Ground-state bootstrap of a double well coupled to two harmonic modes

On the whole of ℝ³, with ħ = 1, H = 0.5p_x² + p_y² + 0.5p_z² + V and
  V = 0.5(x² − 1)² + y² + 3x²y² + 0.25(z − y)².
Bound the ground energy E₀ on both sides.

Bounds, including derived ones, are rounded outwards (lower ones down, upper ones up). Widths and growth factors come from the printed numbers, and keep two significant digits.

Expanded, V = 0.5x⁴ + 3x²y² − x² + 1.25y² − 0.5yz + 0.25z² + 0.5. The ground state is invariant under x → −x and (y, z) → (−y, −z). The partial derivatives of V are
  V_x = 2x³ + 6xy² − 2x
  V_y = 6x²y + 2.5y − 0.5z
  V_z = −0.5y + 0.5z
Stationarity, ⟨[H, O]⟩ = 0, gives
  O = xp_x: ⟨p_x²⟩ = 2⟨x⁴⟩ + 6⟨x²y²⟩ − 2⟨x²⟩
  O = yp_y: ⟨p_y²⟩ = 3⟨x²y²⟩ + 1.25⟨y²⟩ − 0.25⟨yz⟩
  O = zp_z: ⟨p_z²⟩ = −0.5⟨yz⟩ + 0.5⟨z²⟩
  O = 0.5yp_z − zp_y: −6⟨x²yz⟩ − 0.25⟨y²⟩ − 2.25⟨yz⟩ + 0.5⟨z²⟩ = 0
So E₀ = ⟨ε⟩, with ε = 1.5x⁴ + 9x²y² − 2x² + 2.5y² − yz + 0.5z² + 0.5.

Every state has ⟨O†O⟩ ≥ 0, and the ground state also has ⟨O†[H, O]⟩ ≥ 0, as O cannot lower its energy. For O = ∂_x + W, with a polynomial W, these are ⟨P⟩ ≥ 0 and ⟨N⟩ ≥ 0, where
  P = xV_x + W² − W_x, N = ½V_xx − 2WV_x + 0.5W_x² + W_y² + 0.5W_z², and likewise in the other variables, with their own ⟨p²⟩ from above as the first term of P.

From below:
  O = ∂_x + 0.45x: P₁ = 2x⁴ + 6x²y² − 1.7975x² − 0.45
  O = ∂_y + 1.1y − 0.17z: P₂ = 3x²y² + 2.46y² − 0.624yz + 0.0289z² − 1.1
  O = ∂_z − 0.17y + 0.66z: P₃ = 0.0289y² − 0.7244yz + 0.9356z² − 0.66
  ε − 0.5P₁ − P₂ − 0.5P₃ = 0.5x⁴ + 3x²y² − 1.10125x² + 0.02555y² − 0.0138yz + 0.0033z² + 2.155
This equals 1.5 + 3x²y² + Σ vᵀGv, where the positive pivots of G's Gaussian elimination show that it is a sum of squares:
  v = (x², 1), G = [0.5, −0.550625; −0.550625, 0.655], pivots ≈ 0.50, 0.049
  v = (z, y), G = [0.0033, −0.0069; −0.0069, 0.02555], pivots ≈ 0.0033, 0.011
Hence E₀ ≥ 1.5.

Give weight 1 to x and y and weight 2 to z and each momentum. Both conditions, for all O up to a total weight, and stationarity, for products of two such O, form a semidefinite program in the moments. Its least and greatest ⟨H⟩ bound E₀, and its duals are checked exactly. The width between the bounds is relative to the zero-point energy, E₀ − min V ≈ 2.49.

constraints | free moments | lower | upper | width | seconds
⟨V⟩ with position moments only | 7 | 0 | none | — | 0.09
weight 2, without ⟨O†[H, O]⟩ ≥ 0 | 7 | 1.56 | none | — | 0.1
weight 2 (10 operators) | 7 | 1.56 | 3.95 | 0.96 | 0.2
weight 3 (22 operators) | 20 | 2.483 | 2.590 | 0.043 | 0.3
weight 4 (49 operators) | 38 | 2.493978 | 2.4957 | 6.9×10⁻⁴ | 0.8
weight 5 (91 operators) | 81 | 2.49404369 | 2.4940461 | 9.7×10⁻⁷ | 4
weight 6 (168 operators) | 131 | 2.49404400 | 2.49404401 | 4.0×10⁻⁹ | 25

Trial states give E₀ ≤ 2.551 (Hartree product) and E₀ ≤ 2.49404401 (24 oscillator states a variable). The bootstrap's upper bound passes the first at weight 4.

With constraints left out at weight 4, each bound's distance from the opposite end of the best interval, [2.49404400, 2.49404401], grows by the factor in brackets:

restriction | lower | upper
momenta appear in no product | 2.475 (×290) | 3.46 (×580)
no O above weight 2 mixes variables | 2.437 (×860) | 2.71 (×130)
no O above weight 2 mixes three variables | 2.493944 (×1.5) | 2.4961 (×1.2)
⟨O†[H, O]⟩ ≥ 0 only to weight 3, stationarity kept | 2.483 (×170) | 2.590 (×58)
no O of weight 4 acts on x | 2.4889 (×78) | 2.570 (×46)

The same constraints bound other means. The further columns are uncertified.

mean of | certified at weight 4 | a loose optimum at weight 2, without ⟨O†[H, O]⟩ ≥ 0 | Hartree product state
x² | [0.3822, 0.3845] | 1.103 | 0.36
y² | [0.35153, 0.35239] | 0.47 | 0.33
z² | [0.75177, 0.75203] | 0.79 | 0.71
x²y² | [0.10813, 0.10876] | 0 within 10⁻⁴ | 0.12
yz | [0.07295, 0.07332] | 0.12 | 0 within 10⁻⁴
x²z² | [0.2848, 0.2865] | not fixed | 0.26
x⁴ | [0.4005, 0.4029] | 1.216 | 0.36
p_x² | [0.6865, 0.6887] | 0.23 | 0.70

The loose optimum has ⟨x⁴⟩/⟨x²⟩² = 1.00, as if |x| took a single value, while the true ratio is in [2.709, 2.759]. The covariance of x² and y² is in [−0.0274, −0.0255], so they are anticorrelated. The variance of z is at least 0.751, so the dipole sum rule makes its polarizability at least 4 × 0.751² ≥ 2.256.